Ising network of six spins with a uniform cavity mode

With Pauli matrices X, Y, Z, and no cut-off on the quanta, whose energy is the unit,
H = h + a†a + gV(a + a†), g = 0.4,
h = 0.25(X₁ + X₂ + X₃ + X₄ + X₅ + X₆) + 0.25(Z₁Z₂ + Z₁Z₄ + Z₂Z₃ + Z₂Z₅ + Z₂Z₆ + Z₃Z₄ + Z₄Z₅ + Z₄Z₆),
V = Z₁ + Z₂ + Z₃ + Z₄ + Z₅ + Z₆.
Enclose the lowest energy E.

Bounds are rounded outwards (lower ones down, upper ones up). Gaps come from the printed numbers.

h has the lowest level −2.317. With |A|² = A†A, dropping |a + gV|² leaves h − 0.16V² ≥ −3.982, where
V² = 6 + 2(Z₁Z₂ + Z₁Z₃ + Z₁Z₄ + Z₁Z₅ + Z₁Z₆ + Z₂Z₃ + Z₂Z₄ + Z₂Z₅ + Z₂Z₆ + Z₃Z₄ + Z₃Z₅ + Z₃Z₆ + Z₄Z₅ + Z₄Z₆ + Z₅Z₆).
The bound ignores the commutators
C = [h, V] = −0.5i(Y₁ + Y₂ + Y₃ + Y₄ + Y₅ + Y₆),
D = [V, C] = −X₁ − X₂ − X₃ − X₄ − X₅ − X₆,
C†C = 1.5 + 0.5(Y₁Y₂ + Y₁Y₃ + Y₁Y₄ + Y₁Y₅ + Y₁Y₆ + Y₂Y₃ + Y₂Y₄ + Y₂Y₅ + Y₂Y₆ + Y₃Y₄ + Y₃Y₅ + Y₃Y₆ + Y₄Y₅ + Y₄Y₆ + Y₅Y₆).

Eigenstates have ⟨[H, Va]⟩ = ⟨(C − V)a − gV²⟩ = 0. Adding cg times this and its adjoint turns the square into |a + g(1 − c)V − gcC|², and leaves h − g²[(1 + c²)V² − c(1 − c)D + c²C†C]. Its lowest level, a lower bound on E for any c, is at least −3.980 at c = 0.01, −3.979 at 0.02, −3.979 at 0.03 and −3.982 at 0.05 (near the best of eleven values tried, 30 ms in all). For c = 0.02 the operator is
h − 0.160064V² + 0.003136D − 0.000064C†C = −0.96048 + 0.246864(X₁ + X₂ + X₃ + X₄ + X₅ + X₆) − 0.000032(Y₁Y₂ + Y₁Y₃ + Y₁Y₄ + Y₁Y₅ + Y₁Y₆ + Y₂Y₃ + Y₂Y₄ + Y₂Y₅ + Y₂Y₆ + Y₃Y₄ + Y₃Y₅ + Y₃Y₆ + Y₄Y₅ + Y₄Y₆ + Y₅Y₆) − 0.070128(Z₁Z₂ + Z₁Z₄ + Z₂Z₃ + Z₂Z₅ + Z₂Z₆ + Z₃Z₄ + Z₄Z₅ + Z₄Z₆) − 0.320128(Z₁Z₃ + Z₁Z₅ + Z₁Z₆ + Z₂Z₄ + Z₃Z₅ + Z₃Z₆ + Z₅Z₆).

The adiabatic bound works with the coordinate q = (a + a†)/2 instead. The zero-point energy of an oscillator of frequency κ gives a†a ≥ (1 − κ²)q² − (1 − κ)/2, and what is left can be minimized at each q. The lowest level of h + 0.8qV is concave in q, so it lies above its chords, and its slope is at most 4.8 in size. At q = 0, ±0.4, …, ±2.8 it is at least −2.318, −2.888, −3.56, −4.484, −6.012, −7.81, −9.674, −11.562. With κ = 0.05 the worst piece is 1.51 − 4.66q + 0.9975q² − 0.475, at q ≈ 2.336, so E ≥ −4.408. A finer and wider grid gives −4.405 at κ = 0.05, and a coherent state at q = 2.3 gives E ≤ −3.914.

Ritz gives −2.705 with 1 quantum, −2.869 with 2, −3.076 with 4, −3.724 with 8 and −3.93275 with 16. From below, E ≥ x if every 64×64 pivot Fₙ = h + n − x − (n + 1)g²VFₙ₊₁⁻¹V is positive, where a completed square shows Fₙ ≥ n/2 for large n. With that and Ritz at 35 quanta, E is in [−3.9333025, −3.9333024] (0.2 s). Relative to the shift from h's level (≈ 1.62) the gaps are 3.0% (square), 2.8% (commutator) and 29% (adiabatic).

uncertified means | h | V² | D | C†C
lowest level at c = 0 | 1.30 | 33.00 | 1.81 | 1.31
at c = 0.02 | 1.31 | 33.08 | 1.78 | 1.32
Ritz state, with ⟨a†a⟩ ≈ 5.4 | 1.50 | 34.11 | 1.39 | 1.52

As g varies, with the lower bounds on the left:
g | square | commutator (c) | adiabatic (κ) | E | coherent state
0.1 | −2.354 | −2.352 (0.15) | −2.487 (0.82) | [−2.348, −2.347] | −2.336
0.2 | −2.469 | −2.461 (0.15) | −2.703 (0.65) | [−2.447, −2.446] | −2.426
0.3 | −2.694 | −2.676 (0.15) | −2.976 (0.45) | [−2.639, −2.638] | −2.605
0.4 | −3.982 | −3.979 (0.02) | −4.405 (0.05) | [−3.934, −3.933] | −3.914
0.6 | −11.025 | −11.024 (0.01) | −11.512 (0) | [−11.013, −11.012] | −11.003
0.8 | −21.073 | −21.073 (0) | −21.567 (0) | [−21.068, −21.067] | −21.064